Ground-space overlaps and the gap of a qutrit chain with a matrix-product ground state

On an infinite chain with the states |0⟩, |1⟩, |2⟩, Ω has amplitudes ⋯A(s₁)A(s₂)⋯, where
A(0) = [[2,1], [0,1]]
A(1) = [[1,2], [2,2]]
A(2) = [[2,−2], [1,1]]
In H = Σhᵢ, each h projects 2 adjacent sites on the kernel of their density matrix in Ω. Bound the bulk gap Δ.

All bounds are rounded outwards (lower ones down, upper ones up). Percentages come from the printed bounds.

The entries of A(s₁)A(s₂) give the 2-site states that occur in Ω:
(1,1): 4|00⟩ + 4|01⟩ + 5|02⟩ + 2|10⟩ + 5|11⟩ + 4|12⟩ + 4|20⟩ − 2|21⟩ + 2|22⟩
(1,2): 3|00⟩ + 6|01⟩ − 3|02⟩ + 3|10⟩ + 6|11⟩ − 6|22⟩
(2,1): 2|01⟩ + |02⟩ + 4|10⟩ + 6|11⟩ + 6|12⟩ + 2|20⟩ + 3|21⟩ + 3|22⟩
(2,2): |00⟩ + 2|01⟩ + |02⟩ + 4|10⟩ + 8|11⟩ − 2|12⟩ + 2|20⟩ + 4|21⟩ − |22⟩
They span 4 of 9 dimensions. Products of length 2 span all 2×2 matrices and 3 sites have exactly 4 zero-energy states. So on any longer stretch those differ only by their end indices, and Ω is the infinite chain's only one.

Lower bounds. Let εₘ be the least nonzero level of m consecutive terms with open ends. Terms more than 1 apart commute, so their products are ≥ 0, and ‖h‖ ≤ 1. Squaring the block and adding its translates, as Knabe did, then gives Δ ≥ (mεₘ − 1)/(m − 1). Gosset and Mozgunov's weights j(m + 1 − j) on the terms give (35/32)(ε₅ − 1/7) at m = 5. A semidefinite program also finds a γ for which H² − γH splits into positive m-term pieces and positive distant products, so Δ ≥ γ.
m | largest matrix | εₘ ≥ | Knabe | Gosset–Mozgunov | unknowns in the program | γ | seconds
2 | 27 | 0.2675 | none | none | 15 | 0.0390 | 0.02
3 | 81 | 0.2465 | none | none | 276 | 0.2091 | 0.1
4 | 243 | 0.2354 | none | 0.0421 | 3003 | 0.21192 | 9
5 | 729 | 0.2270 | 0.0337 | 0.0920 | – | not run | 0.7

The transfer map E(X) = ΣA(s)XA(s)ᵀ is [[9,0,0,9], [4,6,2,3], [4,2,6,3], [5,5,5,6]] on X₁₁,X₁₂,X₂₁,X₂₂. From (x − 4)(x − 18)(x² − 5x + 9) = 0 its top eigenvalue is λ = 18, with left eigenvector L = [[2,1], [1,2]] and right R = [[10,7], [7,10]]. The next in modulus is 4, so the correlation length is 0.665.

Inner products of n-site ground states are entries of Eⁿ:
E²: [[126,45,45,135], [83,55,39,78], [83,39,55,78], [115,70,70,111]]
E³: [[2169,1035,1035,2214], [1513,798,734,1497], [1513,734,798,1497], [2150,1115,1115,2121]]
E⁴: [[38871,19350,19350,39015], [27230,13741,13485,27195], [27230,13485,13741,27195], [38875,19525,19525,38766]]
They fix δ = ‖G_XY G_YZ − G_XYZ‖, where G projects on the zero-energy states of adjacent stretches X, Y, Z. Following Fannes, Nachtergaele and Werner, cover the chain by blocks XY of m terms, s = |X| = |Z| sites apart. Each is at least εₘ(1 − G), and those projectors add up to an operator with gap at least 1 − 2δ. Averaging over the s placements gives Δ ≥ (s/m)εₘ(1 − 2δ):
2+1+2 sites: δ ≤ 0.659, no bound
2+2+2 sites: δ ≤ 0.195, Δ ≥ (2/3)·0.2465·0.61 ≥ 0.100
3+2+3 sites: δ ≤ 0.193, Δ ≥ (3/4)·0.2354·0.614 ≥ 0.108
3+3+3 sites: δ ≤ 0.0421, Δ ≥ (3/5)·0.2270·0.9158 ≥ 0.124
Nachtergaele's martingale method instead sorts an excitation by the leftmost site Z at which it leaves the ground space. If YZ has n sites and m terms, X is infinite and δ√n < 1, then Δ ≥ εₘ(1 − δ√n)²/m:
∞+2+1 sites: δ ≤ 0.196, δ√3 ≤ 0.34, Δ ≥ 0.2675·0.66²/2 ≥ 0.0582
∞+3+1 sites: δ ≤ 0.0425, δ√4 ≤ 0.085, Δ ≥ 0.2465·0.915²/3 ≥ 0.0687
∞+4+1 sites: δ ≤ 0.00807, δ√5 ≤ 0.019, Δ ≥ 0.2354·0.981²/4 ≥ 0.0566
∞+5+1 sites: δ ≤ 0.00147, δ√6 ≤ 0.004, Δ ≥ 0.2270·0.996²/5 ≥ 0.0450

One site has density matrix [[224,347,91], [347,632,175], [91,175,116]]/972. A single mode Σₓe^(ikx)(Oₓ − ⟨O⟩)Ω is orthogonal to Ω, so Δ is at most its energy f/S, where f and S are the Fourier sums over all x of ⟨O₀†HOₓ⟩ and of the connected Cₓ = ⟨O₀†Oₓ⟩. Cₓ and S come from unrounded values:
O | ⟨O⟩ | C₀, C₁, C₂ | f | k | S | Δ ≤
|0⟩⟨0| | 56/243 | 0.177, 0.00245, 0.000504 | 0.2675 − 0.01994 cos k | 0 | 0.1834 | 1.35
|0⟩⟨1| | 347/972 | 0.523, 0.00115, 0.00390 | 0.794 − 0.0463 cos k | 0 | 0.535 | 1.40
|0⟩⟨2| | 91/972 | 0.111, 0.0200, 0.00227 | 0.157 + 0.0160 cos k | 0 | 0.157 | 1.11
|1⟩⟨0| | 347/972 | 0.103, 0.00115, 0.00390 | 0.11558 − 0.045154 cos k | 0 | 0.11529 | 0.611
|1⟩⟨1| | 158/243 | 0.227, 0.0361, 0.00807 | 0.314 + 0.0198 cos k | 0 | 0.318 | 1.05
|1⟩⟨2| | 175/972 | 0.0869, −0.00772, 0.00365 | 0.08796 − 0.01659 cos k | 0 | 0.08341 | 0.856
|2⟩⟨0| | 91/972 | 0.222, 0.0200, 0.00227 | 0.152 − 0.0164 cos k | 0 | 0.268 | 0.506
|2⟩⟨1| | 175/972 | 0.618, −0.00772, 0.00365 | 0.4921 − 0.04674 cos k | 0 | 0.6143 | 0.725
|2⟩⟨2| | 29/243 | 0.105, 0.0166, 0.00759 | 0.1157 + 0.01675 cos k | 0 | 0.1574 | 0.842
Optimizing a plane wave of one tensor that replaces the A's on 1, 2, 3, 4, 5 sites (8, 24, 72, 216, 648 parameters, 3 s) gives Δ ≤ 0.2167, 0.21245, 0.21224, 0.21222, 0.21221 at k = 0.

So 0.21192 ≤ Δ ≤ 0.21221, a width of 0.14% of the upper bound. Overlapping blocks reach 58% of the upper bound, and the martingale method 32%.